Bounds from closed walks for the Hubbard model on a chain with hexagons and six sites per cell at n = 1

Spin-½ electrons move on an infinite one-dimensional lattice with sites A, B, C, D, E and F in each cell. Each cell's bonds, with the far end's cell offset in brackets, are of four types:
  α: A–B, C–F
  β: A–E, D–F, D–A(1), E–F(1)
  γ: B–C
  δ: D–E
Coordination numbers are 3 for A, D, E and F, and 2 for B and C.

  H = −Σ_bonds t T_ij + Σ_sites U d_i,

with T_ij = Σ_σ (c†_iσ c_jσ + h.c.), n_i = n_i↑ + n_i↓ and d_i = n_i↑ n_i↓. Here t = 1 and U = 3. There is n = 1 electron per site, and e is the ground-state energy per site. What do closed walks prove about e and ⟨d⟩?

Bounds are rounded outwards (lower ones down, upper ones up). Gaps come from the printed bounds, as does the percentage after “at least”, which is rounded down.

The Langer–Mattis bound. The lattice is bipartite, so averaging over particle–hole conjugation makes every ⟨n_iσ⟩ = ½. Then b_iσ = (2n_i,−σ − 1)c_iσ has {b, b†} = 1 and ⟨{c, b†}⟩ = 0, so c and b obey Pauli's principle as two orbitals would. Since d = (c†b + b†c)/4 + n_σ/2, H is quadratic in them apart from U/4 per site, and a level ε of the hopping matrix gives the block [[ε, 0.375], [0.375, 0]] for each spin. Filling the negative levels gives
  e ≥ 0.75 − avg √(ε² + 0.5625),
where avg is the mean over that matrix's spectrum. The Fermi sea in a staggered magnetic field ±Δ has ⟨d_i⟩ = ¼ − m_i², m_i being its staggered shift of ⟨n_i↑⟩. With |U|m² ≥ 2Δm − Δ²/|U|,
  e ≤ 0.75 + Δ²/3 − avg √(ε² + Δ²).

At wave number k the levels solve ε⁶ − 8ε⁴ + (4 cos k)ε³ + (14 − 2 cos 2k)ε² − (4 cos k)ε − 7 + 2 cos 2k = 0. Let w count the walks of j steps to each site. Then Σw², averaged over the start, is M_2j = avg ε^2j.
  From A (and likewise F), by j:
    1: 1 on D(−1), B, E. Σw² = 3.
    2: 3 on A; 1 on E(−1), F(−1), C, D, F(1). Σw² = 14.
    3: 5 on D(−1), E; 4 on B; 3 on F; 1 on E(−2), A(−1), C(−1), A(1), C(1), D(1). Σw² = 81.
    4: 14 on A; 9 on E(−1), D; 7 on F(−1), C, F(1); 2 on D(−2), B(−1), B(1), E(1); 1 on A(−2), A(2). Σw² = 523.
    5: 30 on D(−1), E; 25 on F; 21 on B; 13 on A(−1), A(1); 10 on E(−2), D(1); 9 on C(−1), C(1); 2 on F(−2), F(2); 1 on D(−3), B(−2), B(2), E(2). Σw² = 3578.
    6: 81 on A; 68 on E(−1), D; 49 on F(−1), F(1); 46 on C; 25 on D(−2), E(1); 22 on B(−1), B(1); 12 on A(−2), A(2); 3 on E(−3), C(−2), C(2), D(2); 1 on F(−3), F(3). Σw² = 25271.
  From B (and likewise C), by j:
    1: 1 on A, C. Σw² = 2.
    2: 2 on B; 1 on D(−1), E, F. Σw² = 7.
    3: 4 on A; 3 on C; 2 on E(−1), D; 1 on F(−1), F(1). Σw² = 35.
    4: 7 on D(−1), B, E, F; 2 on A(−1), A(1); 1 on E(−2), C(−1), C(1), D(1). Σw² = 208.
    5: 21 on A; 16 on E(−1), D; 14 on C; 9 on F(−1), F(1); 3 on D(−2), B(−1), B(1), E(1); 1 on A(−2), A(2). Σw² = 1349.
    6: 46 on D(−1), E, F; 35 on B; 22 on A(−1), A(1); 13 on E(−2), D(1); 12 on C(−1), C(1); 3 on F(−2), F(2); 1 on D(−3), B(−2), B(2), E(2). Σw² = 9189.
  From D (and likewise E), by j:
    1: 1 on E, F, A(1). Σw² = 3.
    2: 3 on D; 1 on E(−1), A, C, B(1), E(1), F(1). Σw² = 15.
    3: 5 on E, F, A(1); 2 on D(−1), B, C(1), D(1); 1 on A(−1), F(2). Σw² = 93.
    4: 15 on D; 9 on A, F(1); 8 on E(−1), E(1); 7 on C, B(1); 2 on F(−1), A(2); 1 on D(−2), B(−1), C(2), D(2). Σw² = 625.
    5: 33 on E; 30 on F, A(1); 19 on D(−1), D(1); 16 on B, C(1); 10 on A(−1), F(2); 3 on E(−2), C(−1), B(2), E(2); 1 on F(−2), A(3). Σw² = 4361.
    6: 93 on D; 68 on A, F(1); 59 on E(−1), E(1); 46 on C, B(1); 25 on F(−1), A(2); 14 on D(−2), D(2); 13 on B(−1), C(2); 3 on A(−2), F(3); 1 on E(−3), C(−2), B(3), E(3). Σw² = 31093.
So M_2 = (2 × 3 + 2 × 2 + 2 × 3)/6 = 8/3, M_4 = (2 × 14 + 2 × 7 + 2 × 15)/6 = 12, M_6 = (2 × 81 + 2 × 35 + 2 × 93)/6 = 209/3, M_8 = (2 × 523 + 2 × 208 + 2 × 625)/6 = 452, M_10 = 3096 and M_12 = 21851.

In x = ε², the square root has negative even derivatives and positive odd ones. So Gauss's quadrature overestimates its mean, and Radau's, with an extra node at x = 0, underestimates it.
  One Gauss node, at M_2: e ≥ 0.75 − √(8/3 + 0.5625) ≥ −1.0470.
  One Radau node, at M_4/M_2 = 4.5 with weight M_2²/M_4 = 16/27, and Δ = 1: 0.75 + 1/3 − (11/27) × 1 − (16/27)√(4.5 + 1) gives e ≤ −0.7138.
More nodes are zeros of the orthogonal polynomials P_(j+1) = εP_j − a_j P_(j−1), with a_j = 8/3, 11/6, 141/44, 2349/2068, 639749/220806, ≈0.94602. Numbers marked ≈ are rounded from exact fractions, which the later steps use. An equation with ≈ has rounded coefficients, and the nodes solve the exact one. Each sum is of weight × square root, and its bound is certified from unrounded values.
  Gauss, to M_6: 44x² − 339x + 376 = 0 at 1.34338 and 6.36117; 0.73628 × 1.38054 + 0.26372 × 2.63129 ≈ 1.71039, so e ≥ −0.9604.
  Radau, to M_8, Δ = 0.79: 376x² − 3324x + 5135 = 0 at 1.99506 and 6.84537; 0.15248 × 0.79000 + 0.64633 × 1.61838 + 0.20119 × 2.73303 ≈ 1.71633, so e ≤ −0.7582.
  Gauss, to M_10: 2349x³ − 27572x² + 84516x − 58159 = 0 at 0.96939, 3.52713 and 7.24124; 0.55014 × 1.23770 + 0.30268 × 2.02228 + 0.14718 × 2.79352 ≈ 1.70416, so e ≥ −0.9542.
  Radau, to M_12, Δ = 0.71: x³ − 12.684x² + 44.343x − 37.679 ≈ 0 at 1.25669, 4.08193 and 7.34515; 0.05229 × 0.71000 + 0.57801 × 1.32695 + 0.23757 × 2.14150 + 0.13213 × 2.80165 ≈ 1.68305, so e ≤ −0.7650.
Walks of 16 steps give −0.9536 ≤ e ≤ −0.7661, and of 24 or 32 steps give −0.9535 ≤ e ≤ −0.7663, in <0.1 s. By Radau's rule the lower formula is at most −0.9534.

Anderson's bound instead spreads one cell of H − μN over equivalent terms of an operator h on the sites D0 E0 A1 B1 C1 E1 (I) and A0 B0 C0 D0 E0 F1 (II), numbered from 1, and takes its lowest level over all particle numbers. Sites are named by position, so B1 is site B of cell 1. The best weights, at μ = 1.5, round to
  h on I = −0.98 T_34 − 0.81 T_13 − 0.78 T_36 − 0.18 T_45 − 0.03 T_12 + 4.06 d_3 + 1.77 d_4 − 0.11 d_5 + 0.34 d_1 − 0.03 d_2 + 0.27 d_6 − 2.03 n_3 − 0.89 n_4 + 0.06 n_5 − 0.17 n_1 + 0.02 n_2 − 0.13 n_6.
  h on II = −1.02 T_12 − 1.43 T_15 − 0.98 T_56 − 0.82 T_23 − 0.97 T_45 + 1.93 d_1 + 0.01 d_6 + 4.11 d_2 + 0.23 d_3 − 0.01 d_4 + 5.43 d_5 − 0.97 n_1 − 2.06 n_2 − 0.11 n_3 − 2.72 n_5.
With 0, 1, 2, … electrons the lowest levels are about 0.00, −2.95, −4.66, −5.02, −5.128, −5.175, −5.170, −5.165, −5.11, −5.00, −4.64, −2.93, 0.02 on I; 0.00, −4.02, −7.09, −8.82, −9.74, −9.841, −9.841, −9.841, −9.74, −8.82, −7.09, −4.03, −0.02 on II. The proved minima give e ≥ [−5.1749 − 9.8409 + 1.5 × 6]/6 ≥ −1.0027. A separate certificate, not shown, has less rounded coefficients, and its own minima over all particle numbers give −1.0018.
Below, U varies, and the best bounds' gap is relative to |upper bound|.
U | Langer–Mattis | cluster | upper bound | gap
0.75 | −1.3300 | −1.4217 | −1.3159 | 1.1%
1.5 | −1.1825 | −1.2654 | −1.1285 | 4.8%
3 | −0.9535 | −1.0018 | −0.7663 | 24%
6 | −0.6680 | −0.6435 | −0.4243 | 52%
12 | −0.4015 | −0.3327 | −0.2194 | 52%
The cluster is better at U = 6 and 12. At large U the two formulas tend to −(16/3)/|U| and −(8/3)/|U|.

At U = 3, a matrix-product state of bond dimension 100 improves the upper bound to −0.8808, so at least 61% of the gap between the two 32-step bounds lies on the upper side. Thus −0.9535 ≤ e ≤ −0.8808. The lower bound comes from walks of 32 steps, by a separate certificate that is not shown. Since e is concave in U with slope ⟨d⟩, the chord to U = 6 gives ⟨d⟩ ≥ (−0.6435 + 0.8808)/3 ≥ 0.079, and that to U = 0.75 gives ⟨d⟩ ≤ (−0.8808 + 1.3300)/2.25 ≤ 0.200. Uncertified, the lower formula's slope is 0.128, and the best trial state has 0.163.